A two-dimensional exciton with Rashba coupling in both bands

In effective atomic units, H = ½p² + 1.5(σ_xp_y − σ_yp_x) + 0.75(τ_xp_y − τ_yp_x) − 1/r describes the relative motion at zero total momentum, with Pauli matrices σ and τ for the two carriers and no exchange. Enclose E, the lowest level with J_z = L_z + (σ_z + τ_z)/2 = 0 and even parity under x → −x combined with σ_xτ_x, in the 2D continuum.

Bounds, including intermediate ones, are rounded outwards (lower ones down, upper ones up), and each ε up to which W ≥ 0 is proved is rounded down. Gaps and percentages come from the printed numbers.

The mirror parity makes the two helicities equal, so the couplings add. Without the attraction, H₀ has in this sector the lowest band ½p² − √((2.25p_y)² + (2.25p_x)²). Its minimum is at |p| = 2.25, where the energy is E₀ = −2.25²/2 = −81/32. Below, a label (m, spin) stands for its normalized projection on the mirror sector, so that m = 0 with ↑↓ has the spinor (|↑↓⟩ + |↓↑⟩)/√2.

Absorbing the coupling into a matrix gauge field costs at most (5.0625 + 5.0625)/2, so the diamagnetic inequality gives E ≥ −2 − 5.0625 = −7.0625. Giving 0.235p² to the attraction puts its lowest level in this sector, n = 1/2, at −2/0.47. Then the band of H₀ − 0.235p² starts at −2.25²/1.06 ≥ −4.776. Together, E ≥ −9.032. From above, the trial function e^(−λr) with n, m, spin = 1/2, 0, ↑↓ has ⟨H⟩ = 0.5λ² − 2λ, and λ = 2 gives E ≤ −2.

To prove E ≥ ε, show that H − ε has no negative eigenvalue. For a share t of the kinetic energy, write H − ε = [t(p² + λ²)/2 − 1/r] + W. The bracket is diagonal in the Sturmians, which are Coulomb functions with the common exponent λ and ⟨1/r⟩ = 1. Its entries are tλn − 1, with n = radial nodes + |m| + ½, so only the first few are negative. If W ≥ 0, then W ≥ WP(PWP)⁻¹PW for any projector P (Aronszajn), and with P on a few Sturmians that leaves a finite matrix. For one function φ, with w = ⟨s, Wφ⟩ on each Sturmian s, the determinant changes sign, so that one negative eigenvalue is lifted, if ⟨φ, Wφ⟩ + Σw²/(tλn − 1) < 0. Sturmians left out of a table have w = 0.

Take t = 0.38, λ = 3.5 and ε = −6.42. Then the band of H₀ − 0.19p² starts at −2.25²/1.24 ≥ −4.08267. That is at least ε + tλ²/2 = −4.0925, so W ≥ 0. For the single Sturmian φ with n, m, spin = 1/2, 0, ↑↓,
  Wφ = [1.085/r + 0.295 + 1.5(σ_xp_y − σ_yp_x) + 0.75(τ_xp_y − τ_yp_x)]φ.
The table has each operator's element between s and φ at λ = 1. By scaling, w is their sum with the weights 0.295/3.5 ≈ 0.084286, 1.5 and 0.75, plus 1.085 for s = φ.
s (n, m, spin) | overlap | σ_xp_y − σ_yp_x | τ_xp_y − τ_yp_x | w | tλn − 1 | w²/(tλn − 1)
1/2, 0, ↑↓ | 1/2 | 0 | 0 | 1.127 | −0.335 | −3.791
3/2, 0, ↑↓ | −1/2 | 0 | 0 | −0.04214 | 0.995 | 0.0018
3/2, 1, ↓↓ | 0 | √2/2 | √2/2 | 1.591 | 0.995 | 2.544
The last column and ⟨φ, Wφ⟩ = 1.127 add up to −0.12 < 0. That lifts the bracket's only negative entry, so E ≥ −6.42.

A mixture φ = Σ c·s does better, at t = 0.28, λ = 4 and ε = −5.8. Then the band of H₀ − 0.14p² starts at −2.25²/1.44 = −225/64. That covers ε + tλ²/2 = −3.56. With ⟨X⟩ for ⟨s, Xφ⟩ at λ = 4,
  w = ⟨s, Wφ⟩ = 2.88·n·c − 2.2⟨1⟩ + 1.5⟨σ_xp_y − σ_yp_x⟩ + 0.75⟨τ_xp_y − τ_yp_x⟩.
s (n, m, spin) | c | ⟨1⟩ | ⟨σ_xp_y − σ_yp_x⟩ | ⟨τ_xp_y − τ_yp_x⟩ | w | tλn − 1 | w²/(tλn − 1)
1/2, 0, ↑↓ | 20 | 2.7500 | −5.6569 | −5.6569 | 10.022 | −0.44 | −228.27
3/2, 0, ↑↓ | −2 | −3.00000 | 1.22474 | 1.22474 | 0.71567 | 0.68 | 0.753
3/2, 1, ↓↓ | −8 | −3.216506 | 14.84924 | 14.84924 | 5.9271 | 0.68 | 51.663
5/2, 0, ↑↓ | −1 | −0.12500 | 5.6569 | 5.6569 | 5.8030 | 1.8 | 18.708
5/2, 1, ↓↓ | 1 | 2.35705 | −2.44949 | −2.44949 | −3.4969 | 1.8 | 6.7935
7/2, 0, ↑↓ | 0 | 0.37500 | −1.2247 | −1.2247 | −3.5806 | 2.92 | 4.3906
7/2, 1, ↓↓ | 0 | −0.353553 | −1.73205 | −1.73205 | −3.1193 | 2.92 | 3.3322
Here Σ cw = 142.3 and the last column sums to −142.6. Their total is negative, so E ≥ −5.8.

Now P takes all Sturmians with n ≤ N. The upper bound is Rayleigh–Ritz's in the same shells, with its own λ, and both are checked in interval arithmetic.
N | functions | λ | t | lower | upper | gap/binding | seconds, given λ
1/2 | 1 | 3.5 | 0.38 | −6.42 | −2.0 | 1.4 | 0.008
3/2 | 3 | 3.5 | 0.336 | −5.89 | −5.39 | 0.16 | 0.009
5/2 | 5 | 3.5 | 0.326 | −5.764 | −5.663 | 0.032 | 0.009
9/2 | 9 | 3.5 | 0.324 | −5.73668 | −5.7338 | 9.0e-4 | 0.009
13/2 | 13 | 3.5 | 0.324 | −5.735873 | −5.735797 | 2.4e-5 | 0.009
19/2 | 19 | 3.5 | 0.32 | −5.73585106 | −5.73585074 | 1.0e-7 | 0.008
The binding energy obeys 3.20460074 ≤ E₀ − E ≤ 3.20460106, and relative gaps use its lower end. The earlier lower bounds fall short of the best upper one by 41% (diamagnetic inequality), 103% (shared kinetic energy), 21% (one-function projection) and 2.0% (mixture).

Perturbation theory from −2 adds −5.0625 (|m| = 1) at second order. Its total, −7.06, is below the best lower bound by 41% of the binding energy.

At N = 13/2 and λ = 3.5, a small t leaves more Sturmians with tλn < 1, and a large t makes W ≥ 0 fail sooner:
t | 1/(tλ) | W ≥ 0 is proved up to ε = | lower
0.03 | 9.52 | −2.794 | none found
0.08 | 3.57 | −3.242 | −5.73653
0.2 | 1.43 | −4.390 | −5.73598
0.324 | 0.882 | −5.729 | −5.735873
0.64 | 0.446 | −10.952 | −10.96

The best Ritz function's moments (uncertified), with the first trial's in brackets, are ⟨1/r⟩ ≈ 4.93 (4.00), ⟨r⟩ ≈ 0.381 (0.500), ⟨σ_xp_y − σ_yp_x⟩ ≈ −2.91 (0), ⟨τ_xp_y − τ_yp_x⟩ ≈ −2.91 (0) and ⟨σ·τ⟩ ≈ 1.00 (1.00). The weights of abs(m) = 0 and 1 are 0.6463 and 0.3537.

Other levels, bounded the same way:
sector | level | lower | upper | level − E ≥ | ≤
J_z = 0, odd mirror parity | 1 | −2.5186 | −2.5185 | 3.2172 | 3.2174
J_z = 1 | 1 | −4.9216 | −4.9215 | 0.8142 | 0.8144
J_z = 2 | 1 | −3.3701 | −3.3700 | 2.3657 | 2.3659

Varying a factor on the coupling:
factor | E₀ | binding at least | at most
0.3 | −0.2278 | 2.1975 | 2.1976
0.7 | −1.240 | 2.7554 | 2.7555
1 | −81/32 | 3.2046 | 3.2047
1.4 | −4.96125 | 3.7806 | 3.7808